Energy bounds for the spin-½ Ising–XX chain with bonds from the substitution A → AAB, B → BAA

An infinite chain has spins Sₙ of length ½ (ħ = 1). A bond of type A adds SᶻₙSᶻₙ₊₁ to H, and one of type B adds 0.5 (SˣₙSˣₙ₊₁ + SʸₙSʸₙ₊₁). The letters are those of the infinite word that A → AAB, B → BAA generates. Bound the ground-state energy per site, e.

Bounds are rounded outwards (lower ones down, upper ones up). Gaps come from the printed bounds.

The word begins AABAABBAAAABAABBAABAAAAB. The letter counts transform by [[2, 2], [1, 1]], with leading eigenvalue 3, so A and B have frequencies 2/3 and 1/3. Counting longer words in the substituted ones gives theirs likewise. Share each term equally among the windows of three spins that hold it. H is the sum of the windows' operators, so e is at least the mean of their lowest levels.

bonds | frequency | operator | lowest level
AA | 5/12 | 0.5 Sᶻ₁Sᶻ₂ + 0.5 Sᶻ₂Sᶻ₃ | −0.25
AB | 1/4 | 0.5 Sᶻ₁Sᶻ₂ + 0.25 (Sˣ₂Sˣ₃ + Sʸ₂Sʸ₃) | −√2/8 ≈ −0.1768
BA | 1/4 | 0.25 (Sˣ₁Sˣ₂ + Sʸ₁Sʸ₂) + 0.5 Sᶻ₂Sᶻ₃ | −√2/8 ≈ −0.1768
BB | 1/12 | 0.25 (Sˣ₁Sˣ₂ + Sʸ₁Sʸ₂) + 0.25 (Sˣ₂Sˣ₃ + Sʸ₂Sʸ₃) | −√2/8 ≈ −0.1768

So e ≥ −0.2073.

On four spins equal shares give −0.2035. Shares may depend on the word, if they still add up along the chain. These optimized and rounded ones do better:

bonds | frequency | operator | lowest level
AAA | 1/6 | Sᶻ₂Sᶻ₃ | −0.25
AAB | 1/4 | 0 | 0
ABA | 1/6 | Sᶻ₁Sᶻ₂ + 0.5 (Sˣ₂Sˣ₃ + Sʸ₂Sʸ₃) + Sᶻ₃Sᶻ₄ | −√5/4 ≈ −0.5590
ABB | 1/12 | Sᶻ₁Sᶻ₂ + 0.4 (Sˣ₂Sˣ₃ + Sʸ₂Sʸ₃) + 0.1 (Sˣ₃Sˣ₄ + Sʸ₃Sʸ₄) | −0.3440
BAA | 1/4 | 0 | 0
BBA | 1/12 | 0.1 (Sˣ₁Sˣ₂ + Sʸ₁Sʸ₂) + 0.4 (Sˣ₂Sˣ₃ + Sʸ₂Sʸ₃) + Sᶻ₃Sᶻ₄ | −0.3440

So e ≥ −0.1922.

On five spins equal shares give −0.2006. These optimized and rounded ones do better:

bonds | frequency | operator | lowest level
AAAA | 1/12 | 0.5 Sᶻ₂Sᶻ₃ + 0.5 Sᶻ₃Sᶻ₄ | −0.25
AAAB | 1/12 | 0.5 Sᶻ₂Sᶻ₃ | −0.125
AABA | 1/6 | 0.5 Sᶻ₂Sᶻ₃ + 0.25 (Sˣ₃Sˣ₄ + Sʸ₃Sʸ₄) + 0.5 Sᶻ₄Sᶻ₅ | −√5/8 ≈ −0.27951
AABB | 1/12 | 0.65 Sᶻ₂Sᶻ₃ + 0.3 (Sˣ₃Sˣ₄ + Sʸ₃Sʸ₄) + 0.05 (Sˣ₄Sˣ₅ + Sʸ₄Sʸ₅) | −0.22929
ABAA | 1/6 | 0.5 Sᶻ₁Sᶻ₂ + 0.25 (Sˣ₂Sˣ₃ + Sʸ₂Sʸ₃) + 0.5 Sᶻ₃Sᶻ₄ | −√5/8 ≈ −0.27951
ABBA | 1/12 | 0.35 Sᶻ₁Sᶻ₂ + 0.15 (Sˣ₂Sˣ₃ + Sʸ₂Sʸ₃) + 0.15 (Sˣ₃Sˣ₄ + Sʸ₃Sʸ₄) + 0.35 Sᶻ₄Sᶻ₅ | −0.225
BAAA | 1/12 | 0.5 Sᶻ₃Sᶻ₄ | −0.125
BAAB | 1/6 | 0 | 0
BBAA | 1/12 | 0.05 (Sˣ₁Sˣ₂ + Sʸ₁Sʸ₂) + 0.3 (Sˣ₂Sˣ₃ + Sʸ₂Sʸ₃) + 0.65 Sᶻ₃Sᶻ₄ | −0.22929

So e ≥ −0.1919.

From above, cut the chain into blocks in symmetrized ground states, so that cut bonds average to zero. For example, open blocks have ground energies −0.250 for A, −0.250 for B, −0.750 for AAA, −0.604 for AAB, −0.559 for ABA and −0.543 for ABB. Optimized cuts give e ≤ −0.124 for blocks of up to 2 spins, −0.165 for 4, −0.176 for 6, −0.181 for 8, −0.1838 for 10, −0.1861 for 12 and −0.1864 for 14. With up to six, the main blocks are AAAA (42% of the spins), AAB (33%) and AABAA (17%). After 6 substitutions A and B become blocks of 729 and 729 spins that tile the chain with the frequencies of A and B. On them, matrix-product states of bond dimension 16 have energies of at most −139.554 and −139.725, so the mean energy over the mean length gives e ≤ −0.19151.

In the optimized lower bounds below, each window may pass to the next any operator on their common spins, which can beat the shares printed above. A gap is the distance to −0.19151, as a fraction of |e| ≈ 0.19151.

spins | words | equal shares | gap | optimized | gap | time
3 | 4 | −0.2073 | 8.2% | −0.2073 | 8.2% | 0.08 s
4 | 6 | −0.2035 | 6.3% | −0.19176 | 0.13% | 0.2 s
5 | 9 | −0.2006 | 4.7% | −0.19176 | 0.13% | 0.4 s
6 | 12 | −0.1988 | 3.8% | −0.19176 | 0.13% | 1 s

Hence −0.19176 ≤ e ≤ −0.19151. The lower bound comes from the optimized windows of four spins in this table, by a separate certificate that is not printed.